Delsarte–Yudin bounds for 40 particles on the sphere S³ with the Yukawa repulsion exp(−3r)/r

N = 40 classical particles lie on the unit sphere in ℝ⁴, and r is the chord between two. The energy E sums exp(−3r)/r over all 780 pairs, and E₀ is its minimum.

Bounds are rounded outwards (lower ones down, upper ones up). Gaps come from the printed bounds.

Write exp(−3r)/r as f(t), with t = x·y = 1 − r²/2. The zonal polynomials of S³ are P₁ = t, P₂ = (4t² − 1)/3, P₃ = 2t³ − t, P₄ = (16t⁴ − 12t² + 1)/5, P₅ = (16t⁵ − 16t³ + 3t)/3, P₆ = (64t⁶ − 80t⁴ + 24t² − 1)/7, … By the addition theorem, each structure factor S_k = 1 + (1/20) Σ_pairs P_k(t) is a sum of squares. For h = Σ c_k P_k,
E = 800 c₀ − 20 h(1) + Σ_pairs (f − h) + 20 Σ_(k≥1) c_k S_k,
so E₀ ≥ 800 c₀ − 20 h(1) if h ≤ f and c₁, c₂, … ≥ 0.

Where should h touch f? The uniform moments are ⟨t^j⟩ = 0, 1/4, 0, 1/8, 0, 5/64, 0, … If S₁ to S_m vanished, a particle's 39 partners would have Σ t^j = 40⟨t^j⟩ − 1 = −1, 9, −1, 4, −1, 17/8, −1, … up to j = m. Rule m, the Gauss or Radau quadrature for these sums, puts w partners at each root t of a polynomial. As f's derivatives are nonnegative, its Hermite interpolant there is an h ≤ f. Each has c_k ≥ 0, and proves E₀ ≥ 20 Σ w f. The last column is the rule's own 1 + Σ w P_(m+1)(t), which no real configuration can make negative. All entries are calculated from the unrounded t and w.
m | polynomial | t (w) | f(t) | lower bound | S_(m+1)
1 | 39t + 1 | −1/39 (39) | 0.009505 | 7.4 | −12
2 | (t + 1)(19t − 4) | −1 (7.61), 4/19 (31.39) | 0.001239, 0.01835 | 11.70 | −13
3 | 35t² + 3t − 8 | −0.523 (18.8), 0.437 (20.2) | 0.003050, 0.03908 | 16.93 | −5.9
4 | (t + 1)(24t² − 5t − 4) | −1 (2.6), −0.317 (20.8), 0.525 (15.6) | 0.001239, 0.004732, 0.05522 | 19.26 | −5.6
5 | 26t³ + 6t² − 11t − 1 | −0.735 (8.69), −0.088 (18.47), 0.593 (11.84) | 0.002008, 0.008109, 0.07387 | 20.841 | −2.2
6 | (t + 1)(8t³ − 3t) | −1 (1), −0.612 (10.67), 0 (16.67), 0.612 (10.67) | 0.001239, 0.002547, 0.01016, 0.08093 | 21.220 | 0
The rule for m = 7 is the same. Rule 6 has S₈ = 6.7, S₉ = 0, S₁₀ = −0.91, S₁₁ = 0, S₁₂ = 1.9.

For an explicit h of degree 5, round the nodes to −0.7, −0.7, −0.1, −0.1, 0.6, 0.6 (doubled where h is tangent). Calculated unrounded and shown to 6 decimals, f's divided differences are
order 0: 0.002147, 0.002147, 0.007876, 0.007876, 0.076405, 0.076405
order 1: 0.004125, 0.009548, 0.01951, 0.097898, 0.351775
order 2: 0.009038, 0.016603, 0.111984, 0.362682
order 3: 0.012608, 0.07337, 0.35814
order 4: 0.04674, 0.219054
order 5: 0.132549
h = 0.002147 + 0.004125(t + 0.7) + 0.009038(t + 0.7)² + 0.012608(t + 0.7)²(t + 0.1) + 0.04674(t + 0.7)²(t + 0.1)² + 0.132549(t + 0.7)²(t + 0.1)²(t − 0.6)
= 0.00992 + 0.021699t + 0.01722t² + 0.063533t³ + 0.179289t⁴ + 0.132549t⁵
= 0.036637 + 0.094887 P₁ + 0.113765 P₂ + 0.098041 P₃ + 0.056028 P₄ + 0.024853 P₅.
Here f − h = (t + 0.7)²(t + 0.1)²(t − 0.6)² f⁽⁶⁾(ξ)/720 ≥ 0, h(1) = 0.42421 and E₀ ≥ 20.82.

Rule 6 violates S₁₀ ≥ 0. Linear programs go further, with h ≤ f proved in interval arithmetic.
degree | k > 6 held at S_k ≈ 0 | nearest shells t (w) with w ≥ 0.01, uncertified | lower bound | next S_k ≤ −0.002 (k ≤ 22) | seconds
10 | 10 | −0.294 (3.24), 0.027 (14.94), 0.615 (10.51) | 21.250 | S₁₁ = −0.63 | 0.1
11 | 9, 10, 11 | −0.15 (6.31), 0.061 (11.44), 0.616 (10.42) | 21.261 | S₁₅ = −0.0087 | 0.08
15 | 9, 10, 11, 15 | −0.149 (6.35), 0.062 (11.4), 0.616 (10.42) | 21.261 | – | 0.09

The best of 1000 numerical descents has, numerically, 18 kinds of site, with t from −1 to 0.694. Its verified energy gives 21.261 ≤ E₀ ≤ 21.511. Relative to the upper bound, the gap is 66% at degree 1, 46% at 2, 21% at 3, 10% at 4, 3.1% at 5, 1.4% at 6, 1.2% at 10, 1.2% at 11 and 1.2% at 15.

Of the remaining gap of 0.250, Σ (f − h) supplies 54.3% (all shares are uncertified, and from unrounded values). Here the trial's pairs are assigned to the relaxed optimum's nearest shell in t:
r | partners, relaxed | partners, trial | share of gap
0.877 | 10.4 | 10.2 | 40.8%
1.370 | 11.4 | 11.2 | 7.3%
1.516 | 6.35 | 6.65 | 0.2%
1.733 | 0.032 | 2.6 | 0.1%
1.805 | 9.84 | 6.9 | 1.2%
1.998 | 0.97 | 1.45 | 4.7%
The S_k supply 45.7%, with 7.5% from those that the next table leaves out. Forbidding P_k at degree 15 adds the last column to the relative gap. A 0 means zero within the solvers' tolerance.
k | c_k | relaxed S_k | trial S_k | share of gap | loss
1 | 0.0998 | 0 | 8.8×10⁻⁶ | under 0.1% | 89%
2 | 0.124 | 0 | 0.0012 | 1.2% | 58%
4 | 0.0712 | 0 | 0.0040 | 2.3% | 18%
5 | 0.0351 | 0 | 0.025 | 7.1% | 8.3%
6 | 0.0106 | 0 | 0.13 | 10.9% | 1.3%
7 | 0 | 0.38 | 1.1 | 0% | 0
8 | 0 | 5.9 | 4.0 | 0% | 0
9 | 0.00127 | 0 | 0.62 | 6.3% | 0.018%
10 | 0.00242 | 0 | 0.53 | 10.4% | 0.19%

No slack term can exceed the gap, so a ground state has every r ≥ 0.45 (by interval bounds on the last f − h; the trial's least is 0.783) and S₁ ≤ 0.250/(20c₁) ≤ 0.13, or |Σx| ≤ 2.3.